12 repelling beads joined by 15 springs into two beads bridged by strands of 1, 3, 3, 4 and 4 springs

Classical beads a to l move in three dimensions. Each of the springs ab, ai, bc, cd, cf, ch, cl, de, dg, di, dj, ef, gh, jk, kl has the energy r²/2, and each of the 66 pairs of beads adds 1/r, r being their distance. Springs can cross. Enclose the lowest energy E₀.

Bounds are rounded outwards (lower ones down, upper ones up), the best c down, and energies in other dimensions up. Unless stated otherwise, gaps come from the printed bounds, and shares of the gap are rounded so that they add up.

For any w > 0, 1/r ≥ m(w) − wr²/2 with m = (3/2)w^(1/3), and equality at w = 1/r³. Giving each pair a weight w leaves Σ m(w) plus a quadratic form in the positions, with the matrix Ω = L − L(w), where L is the springs' graph Laplacian and L(w) that of the weights. So Ω ⪰ 0 proves E₀ ≥ Σ m(w).

Equal weights. The degrees are 2, 2, 5, 5, 2, 2, 2, 2, 2, 2, 2, 2, and det(λ − L) = λ(λ − 1)(λ − 2)(λ − 3)²(λ² − 4λ + 2)(λ² − 6λ + 4)(λ³ − 11λ² + 32λ − 26). Its lowest nonzero root, 0.5858, must cover the eigenvalue 12w of L(w), so w = 0.04881 (rounded down) and E₀ ≥ 36.18.

Paths. There are 15, 26, 24, 1 pairs at graph distances D = 1, 2, 3, 4. Try w = c/D³. By Cauchy–Schwarz a pair's r² is at most D times the sum of r² along a shortest path, so it loads each spring there by c/D², shared equally among such paths. The loads, divided by c, are
cd: 1 + 6/4 + (20/3)/9 = 3.2407
bc cl di dj: 1 + 5/4 + 7/9 + (1/2)/16 = 3.059
cf ch de dg: 1 + 4/4 + 5/9 = 2.5556
ab ai jk kl: 1 + 2/4 + 3/9 + (1/2)/16 = 1.8646
ef gh: 1 + 1/4 + (8/3)/9 = 1.5463
Loads up to 1 keep Ω ⪰ 0, so c ≈ 0.3086. The unrounded c gives m ≈ 1.0136, 0.5068, 0.3379, 0.2534 and E₀ ≥ 36.74. Testing Ω directly allows c = 0.45, for 41.66.

Free weights. E is convex in the Gram matrix of the beads, so its minimum in 11 dimensions is easy to find, and its unrounded distances give the best w, here rounded down.
pairs | D | r | w | m | r in 3D
ab ai jk kl | 1 | 1.259 | 0.501 | 1.1913 | 1.27
bc cl di dj | 1 | 1.610 | 0.239 | 0.9309 | 1.63
cd | 1 | 1.414 | 0.353 | 1.0601 | 1.42
cf ch de dg | 1 | 1.462 | 0.32 | 1.0260 | 1.44
ef gh | 1 | 1.169 | 0.625 | 1.2825 | 1.17
ac ad ck dk | 2 | 2.521 | 0.0624 | 0.5950 | 2.55
bd ci cj dl | 2 | 2.297 | 0.0825 | 0.6530 | 2.33
bf bh ei ej fl gi gj hl | 2 | 2.502 | 0.0638 | 0.5994 | 2.19
bi jl | 2 | 1.898 | 0.146 | 0.7898 | 1.93
bl ij | 2 | 2.719 | 0.0497 | 0.5515 | 3.23
ce cg df dh | 2 | 1.947 | 0.135 | 0.7695 | 1.94
eg fh | 2 | 2.311 | 0.081 | 0.6490 | 2.87
ae af ag ah ek fk gk hk | 3 | 3.247 | 0.0292 | 0.4619 | 2.90
aj al bk ik | 3 | 3.583 | 0.0217 | 0.4184 | 4.17
be bg el fi fj gl hi hj | 3 | 2.912 | 0.0405 | 0.5151 | 2.66
bj il | 3 | 3.316 | 0.0274 | 0.4522 | 3.76
eh fg | 3 | 2.589 | 0.0575 | 0.5790 | 3.10
ak | 4 | 4.137 | 0.0141 | 0.3624 | 4.89
Ω has the diagonal 0.699, 0.724, 2.969, 2.969, 0.515, 0.515, 0.515, 0.515, 0.724, 0.724, 0.699, 0.724, and exact elimination finds only the positive pivots 0.699, 0.368, 1.57, 2.82, 0.318, 0.01, 0.274, 0.004, 0.003, 0.005, 0.005. So E₀ ≥ 44.97. Weights of 14 digits (0.01 s) give 44.99, and with the best of 150 descents in 3D,
44.99 ≤ E₀ ≤ 45.37.

Relative to the upper bound, the gap is 20% with equal weights, 19% with paths, 8.2% with the best c and 0.84% with free weights. The relaxed optimum spans 4 dimensions (numerically), with Σx² = 16.0, 8.61, 5.97, 5.34 along its principal axes. The trial has Σx² = 22.4, 8.26, 6.10. Of the gap, from unrounded values, under 0.1% is the quadratic form Ω, and the tangents lose over 99.9%, led by the rows of bf (21.3%), eg (18.1%) and ae (12.6%). The best energies found in 1D (61.50) and in 2D (47.44) obey the same bound.